How low can the energy of Si₈O₁₂ go?

208 nonrelativistic electrons move in the continuum among 20 fixed point nuclei: eight of charge 14 and twelve of charge 8. All Coulomb terms are included. E is the infimum of the ground-state energy, in hartrees, over all positions of the nuclei. Bound it by hand.

Final and intermediate bounds are rounded outwards (lower ones down, upper ones up), with the constant K rounded down. Gaps come from the printed bounds.

1. The united atom. Drop every repulsion, and give a nucleus of charge Z the share Z/208 of the kinetic energy. The Hamiltonian becomes an average of bare atoms of charge 208, whose shells fill as 2, 8, 18, 32, 50, 72, 26:
E ≥ −21632·(2 + 8/4 + 18/9 + 32/16 + 50/25 + 72/36 + 26/49) ≥ −271070.

2. The nearest nucleus. The potential is linear in each nuclear charge, so at worst each is 0 or 14. By Baxter's inequality the whole potential energy is at least −Σ 29/dᵢ, where dᵢ is electron i's distance from the nearest nucleus. The kinetic energy at density ρ is at least K∫ρ^(5/3) (Lieb–Thirring), with K = 2.23 (Frank, Hundertmark, Jex and Nam), and Kρ^(5/3) − Wρ ≥ −cW₊^(5/2) with c = 0.4(0.6/K)^(3/2). Here c ≤ 0.0559. For W = 29/d − 29/0.33, ∫W₊^(5/2) ≤ 20·(5π²/4)·29^(5/2)·√0.33 ≤ 642000, so
E ≥ −0.0559·642000 − 208·29/0.33 ≥ −54170.

3. Teller's theorem. By Lieb and Oxford, Σ 1/rᵢⱼ averages at least the Hartree energy D less 1.68∫ρ^(4/3). Since 1.68ρ^(4/3) ≤ 0.22ρ^(5/3) + 0.84²ρ/0.22, that costs 0.84²·208/0.22 ≤ 667.2 and leaves K = 2.01, with c ≤ 0.0653. What remains is a Thomas–Fermi functional, in which atoms never bind, so each nucleus can be treated alone. The tangent to D at a cloud that screens Z/r to W = Z/(r(1 + ar)²) costs 0.4Z²a, and ∫W^(5/2) = (35π²/32)Z^(5/2)/√a.
Si, with a = 2.2: 0.4·14²·2.2 + 0.0653·(35π²/32)·14^(5/2)/√2.2 ≤ 521.1
O, with a = 1.8: 0.4·8²·1.8 + 0.0653·(35π²/32)·8^(5/2)/√1.8 ≤ 141.2
So E ≥ −8·521.1 − 12·141.2 − 667.2 ≥ −6540.

4. Separate atoms as the trial state. For this bound, take the fillings 1s² 2p⁶ 2s² 3d⁴ and 1s² 2p⁶, which needn't be the atom's own. Average over determinants and drop exchange. By Newton's theorem each pair repels by at most ⟨1/r⟩ of its later member, so each subshell sees a point charge Z* and can be hydrogenic. Within a nodeless one there is a further factor 1 − C(4n, 2n)/16ⁿ, at most 5/8 for 1s, 0.73 for 2p and 0.78 for 3d. Some combination of hydrogenic 1s and 2s is orthogonal to the 1s already chosen, and serves as 2s with energy at most −Z*²/8.
Si 1s²: Z* = 14 − 5/16 = 13.6875, energy −2·13.6875²/2 ≤ −187.3
Si 2p⁶: Z* = 14 − 2 − 2.5·0.73 = 10.175, energy −6·10.175²/8 ≤ −77.6
Si 2s²: Z* = 14 − 8 − 0.5 = 5.5, energy −2·5.5²/8 ≤ −7.5
Si 3d⁴: Z* = 14 − 10 − 1.5·0.78 = 2.83, energy −4·2.83²/18 ≤ −1.7
O 1s²: Z* = 8 − 5/16 = 7.6875, energy −2·7.6875²/2 ≤ −59.09
O 2p⁶: Z* = 8 − 2 − 2.5·0.73 = 4.175, energy −6·4.175²/8 ≤ −13.07
Adding the atoms, E ≤ −8·274.1 − 12·72.16 ≤ −3050.

Result: −6540 ≤ E ≤ −3050. Relative to the trial state's total binding, 3050, the gaps are 8788% (united atom), 1676% (Baxter and Lieb–Thirring) and 114% (Teller).